Onsager's bound for 59 ions in a round harmonic trap

59 classical point ions move in three dimensions: 3 of kind A (charge q = 2, stiffness s = 1), 6 of kind B (charge q = 2, stiffness s = 2), 30 of kind C (charge q = 1, stiffness s = 3) and 20 of kind D (charge q = 1, stiffness s = 8). A pair at distance r has the energy qq′/r, and the trap gives each particle qsρ²/2, where ρ is its distance from the centre. Enclose the lowest energy E₀.

Bounds are rounded outwards (lower ones down, upper ones up). Percentage gaps come from the printed bounds.

Onsager's idea is to smear each charge over a ball of radius a. By Newton's theorem that can only lower the repulsions, and it adds the self-energy 3q²/(5a). The result is a charged fluid, whose energy is convex in its density, so it can't lie below the fluid's equilibrium.

The fluid. A layer that encloses the charge y balances at ρ³ = y/s, and adds (3/2)(sy²)^(1/3) per unit charge, whose integral is 0.9(sy⁵)^(1/3). Stiffer kinds lie inside, with empty gaps between them.
kind | y | ρ | energy
D | 0 to 20 | 0 to 1.357 | 265.250
C | 20 to 50 | 1.882 to 2.554 | 689.567
B | 50 to 62 | 2.924 to 3.141 | 331.810
A | 62 to 68 | 3.958 to 4.082 | 145.485
The total is 1432.112.

Smearing also raises a particle's trap energy by (3/10)qsa². The two costs are least at a³ = q/s, when the ball has the fluid's density, and then total 0.9q²/a. The table uses the unrounded a.
kind | a | cost each | cost in all
A | 1.2599 | 2.85732 | 8.572
B | 1 | 3.6 | 21.600
C | 0.6934 | 1.29802 | 38.941
D | 0.5 | 1.8 | 36.000
Subtracting 105.113 gives E₀ ≥ 1326.9.

The best of 300 numerical descents gives 1326.9 ≤ E₀ ≤ 1342.0. Its particles lie at these ρ:
kind | fluid | crystal | 2a | median distance to the nearest particle of any kind
A | 3.96–4.08 | 3 at 3.88–3.89 | 2.52 | 1.93
B | 2.92–3.14 | 6 at 2.84–2.85 | 2.00 | 1.65
C | 1.88–2.55 | 30 at 2.20–2.27 | 1.39 | 1.29
D | 0.00–1.36 | 1 at 0.01, 19 at 0.98–1.03 | 1.00 | 0.78

Overlapping balls account for 1.0% of the gap (uncertified, from unrounded values): 2 AC pairs within 1.95, the closest at 1.88 (under 0.1%); 18 BC pairs within 1.69, the closest at 1.61 (under 0.1%); 41 CC pairs within 1.39, the closest at 1.25 (under 0.1%) and 59 DD pairs within 1.00, the closest at 0.77 (1.0%). The rest is the smeared crystal's energy above the fluid's. Relative to the correlation energy, 90.11, by which the crystal undercuts the 1432.112 of the fluid, the gap is 17%. Other shapes, each at its best size, do no better:
smearing | lower bound | gap
hollow spheres | 1321.7 | 23%
Gaussian clouds | 1323.4 | 21%
balls of one radius, 0.675 | 1317.3 | 27%

By the virial theorem the trap holds a third of E₀, so in any ground state its energy is between 442.3 and 447.4.